Bounding H² instead of H: the XY model on a star with three arms

Each site has a spin ½ with Pauli matrices X, Y, Z, and a string is a product of these. Enclose the lowest eigenvalue E₀ of
  (a) H = 2X₁X₂ + 2X₁X₃ + 2X₁X₄ + Y₁Y₂ + Y₁Y₃ + Y₁Y₄
  (b) H = −3X₁X₂ − 3X₁X₃ − 3X₁X₄ − 4Y₁Y₂ − 4Y₁Y₃ − 4Y₁Y₄
  (c) H = −X₁X₂ − X₁X₃ − X₁X₄ + Y₁Y₂ + Y₁Y₃ + Y₁Y₄

Bounds are rounded outwards (lower ones down, upper ones up). Percentages come from the rounded numbers as printed.

(a) A sum Σ aP of mutually anticommuting strings squares to Σ a², so it is at least −√(Σ a²). Splitting the terms into such groups,
  2X₁X₂ + Y₁Y₃ ≥ −√(4 + 1) = −√5
  Y₁Y₂ + 2X₁X₄ ≥ −√(1 + 4) = −√5
  2X₁X₃ + Y₁Y₄ ≥ −√(4 + 1) = −√5
and E₀ ≥ −3√5 ≥ −6.7083.

In H², only commuting pairs leave cross terms:
  2(2X₁X₂)(2X₁X₃) = 8X₂X₃
  2(2X₁X₂)(2X₁X₄) = 8X₂X₄
  2(2X₁X₂)(Y₁Y₂) = −4Z₁Z₂
  2(2X₁X₃)(2X₁X₄) = 8X₃X₄
  2(2X₁X₃)(Y₁Y₃) = −4Z₁Z₃
  2(2X₁X₄)(Y₁Y₄) = −4Z₁Z₄
  2(Y₁Y₂)(Y₁Y₃) = 2Y₂Y₃
  2(Y₁Y₂)(Y₁Y₄) = 2Y₂Y₄
  2(Y₁Y₃)(Y₁Y₄) = 2Y₃Y₄
So H² = 15 + 8X₂X₃ + 8X₂X₄ − 4Z₁Z₂ + 8X₃X₄ − 4Z₁Z₃ − 4Z₁Z₄ + 2Y₂Y₃ + 2Y₂Y₄ + 2Y₃Y₄.

Grouping again,
  −4Z₁Z₂ + 8X₂X₃ + 2Y₂Y₄ ≤ √(16 + 64 + 4) = 2√21
  −4Z₁Z₃ + 2Y₂Y₃ + 8X₃X₄ ≤ √(16 + 4 + 64) = 2√21
  8X₂X₄ − 4Z₁Z₄ + 2Y₃Y₄ ≤ √(64 + 16 + 4) = 2√21
Thus H² ≤ 15 + 6√21 and E₀ ≥ −6.5189.

For an upper bound, start from the uniform mixture with X₁X₂ = X₁X₃ = X₁X₄ = −1. With c = cos θ and s = sin θ, U = exp(iθG/2) has U†PU = cP + i·sPG if P anticommutes with G. Apply U in turn for
  G = Z₁X₃Y₄, c₁ = 24/25, s₁ = −7/25
  G = Z₁Y₃X₄, c₂ = 24/25, s₂ = −7/25
  G = Z₁Y₂X₄, c₃ = 40/41, s₃ = −9/41
Only products of the fixed strings have nonzero means in the starting state, so ⟨X₁X₂⟩ = −c₁c₂ = −576/625, ⟨X₁X₃⟩ = −c₁c₃ = −192/205, ⟨X₁X₄⟩ = −c₂c₃ = −192/205, ⟨Y₁Y₂⟩ = c₂s₃ = −216/1025, ⟨Y₁Y₃⟩ = s₂c₃ = −56/205, ⟨Y₁Y₄⟩ = s₁ = −7/25. This gives ⟨H⟩ = 2·(−576/625) + 2·(−192/205) + 2·(−192/205) − 216/1025 − 56/205 − 7/25 ≤ −6.3534.

Hence −6.5189 ≤ E₀ ≤ −6.3534, a gap of 2.6% of the trial energy's depth below the spectrum's mean (at 0). Numerically (uncertified) E₀ ≈ −6.4641, so the upper bound has 67% of the slack.

(b) Grouping the terms,
  −3X₁X₂ − 4Y₁Y₃ ≥ −√(9 + 16) = −5
  −4Y₁Y₂ − 3X₁X₄ ≥ −√(16 + 9) = −5
  −3X₁X₃ − 4Y₁Y₄ ≥ −√(9 + 16) = −5
and E₀ ≥ −15.

The cross terms are
  2(−3X₁X₂)(−3X₁X₃) = 18X₂X₃
  2(−3X₁X₂)(−3X₁X₄) = 18X₂X₄
  2(−3X₁X₂)(−4Y₁Y₂) = −24Z₁Z₂
  2(−3X₁X₃)(−3X₁X₄) = 18X₃X₄
  2(−3X₁X₃)(−4Y₁Y₃) = −24Z₁Z₃
  2(−3X₁X₄)(−4Y₁Y₄) = −24Z₁Z₄
  2(−4Y₁Y₂)(−4Y₁Y₃) = 32Y₂Y₃
  2(−4Y₁Y₂)(−4Y₁Y₄) = 32Y₂Y₄
  2(−4Y₁Y₃)(−4Y₁Y₄) = 32Y₃Y₄
So H² = 75 + 18X₂X₃ + 18X₂X₄ − 24Z₁Z₂ + 18X₃X₄ − 24Z₁Z₃ − 24Z₁Z₄ + 32Y₂Y₃ + 32Y₂Y₄ + 32Y₃Y₄.

Grouping again,
  −24Z₁Z₂ + 18X₂X₃ + 32Y₂Y₄ ≤ √(576 + 324 + 1024) = 2√481
  −24Z₁Z₃ + 32Y₂Y₃ + 18X₃X₄ ≤ √(576 + 1024 + 324) = 2√481
  18X₂X₄ − 24Z₁Z₄ + 32Y₃Y₄ ≤ √(324 + 576 + 1024) = 2√481
Thus H² ≤ 75 + 6√481 and E₀ ≥ −14.3733.

For an upper bound, start from the uniform mixture with Y₁Y₂ = Y₁Y₃ = Y₁Y₄ = 1. Apply U in turn for
  G = Z₁X₃Y₄, c₁ = 12/13, s₁ = 5/13
  G = Z₁X₂Y₃, c₂ = 12/13, s₂ = 5/13
  G = Z₁Y₃X₄, c₃ = 24/25, s₃ = 7/25
Then ⟨X₁X₂⟩ = s₂c₃ = 24/65, ⟨X₁X₃⟩ = s₁ = 5/13, ⟨X₁X₄⟩ = c₂s₃ = 84/325, ⟨Y₁Y₂⟩ = c₁c₃ = 288/325, ⟨Y₁Y₃⟩ = c₂c₃ = 288/325, ⟨Y₁Y₄⟩ = c₁c₂ = 144/169. This gives ⟨H⟩ = −3·(24/65) − 3·(5/13) − 3·(84/325) − 4·(288/325) − 4·(288/325) − 4·(144/169) ≤ −13.5344.

Hence −14.3733 ≤ E₀ ≤ −13.5344, a gap of 6.2% of the trial energy's depth below the spectrum's mean (at 0). Numerically E₀ ≈ −14.2111, so the upper bound has 81% of the slack.

(c) Grouping the terms,
  −X₁X₂ + Y₁Y₃ ≥ −√(1 + 1) = −√2
  Y₁Y₂ − X₁X₄ ≥ −√(1 + 1) = −√2
  −X₁X₃ + Y₁Y₄ ≥ −√(1 + 1) = −√2
and E₀ ≥ −3√2 ≥ −4.2427.

The cross terms are
  2(−X₁X₂)(−X₁X₃) = 2X₂X₃
  2(−X₁X₂)(−X₁X₄) = 2X₂X₄
  2(−X₁X₂)(Y₁Y₂) = 2Z₁Z₂
  2(−X₁X₃)(−X₁X₄) = 2X₃X₄
  2(−X₁X₃)(Y₁Y₃) = 2Z₁Z₃
  2(−X₁X₄)(Y₁Y₄) = 2Z₁Z₄
  2(Y₁Y₂)(Y₁Y₃) = 2Y₂Y₃
  2(Y₁Y₂)(Y₁Y₄) = 2Y₂Y₄
  2(Y₁Y₃)(Y₁Y₄) = 2Y₃Y₄
So H² = 6 + 2X₂X₃ + 2X₂X₄ + 2Z₁Z₂ + 2X₃X₄ + 2Z₁Z₃ + 2Z₁Z₄ + 2Y₂Y₃ + 2Y₂Y₄ + 2Y₃Y₄.

Grouping again,
  2Z₁Z₂ + 2X₂X₃ + 2Y₂Y₄ ≤ √(4 + 4 + 4) = 2√3
  2Z₁Z₃ + 2Y₂Y₃ + 2X₃X₄ ≤ √(4 + 4 + 4) = 2√3
  2X₂X₄ + 2Z₁Z₄ + 2Y₃Y₄ ≤ √(4 + 4 + 4) = 2√3
Thus H² ≤ 6 + 6√3 and E₀ ≥ −4.0488.

For an upper bound, start from the uniform mixture with X₁X₂ = X₁X₃ = X₁X₄ = 1. Apply U in turn for
  G = Z₁X₃Y₄, c₁ = 15/17, s₁ = 8/17
  G = Z₁Y₃X₄, c₂ = 15/17, s₂ = 8/17
  G = Z₁Y₂X₄, c₃ = 12/13, s₃ = 5/13
Then ⟨X₁X₂⟩ = c₁c₂ = 225/289, ⟨X₁X₃⟩ = c₁c₃ = 180/221, ⟨X₁X₄⟩ = c₂c₃ = 180/221, ⟨Y₁Y₂⟩ = −c₂s₃ = −75/221, ⟨Y₁Y₃⟩ = −s₂c₃ = −96/221, ⟨Y₁Y₄⟩ = −s₁ = −8/17. This gives ⟨H⟩ = −225/289 − 180/221 − 180/221 − 75/221 − 96/221 − 8/17 ≤ −3.6518.

Hence −4.0488 ≤ E₀ ≤ −3.6518, a gap of 11% of the trial energy's depth below the spectrum's mean (at 0). Numerically E₀ ≈ −4.0000, so the upper bound has 88% of the slack.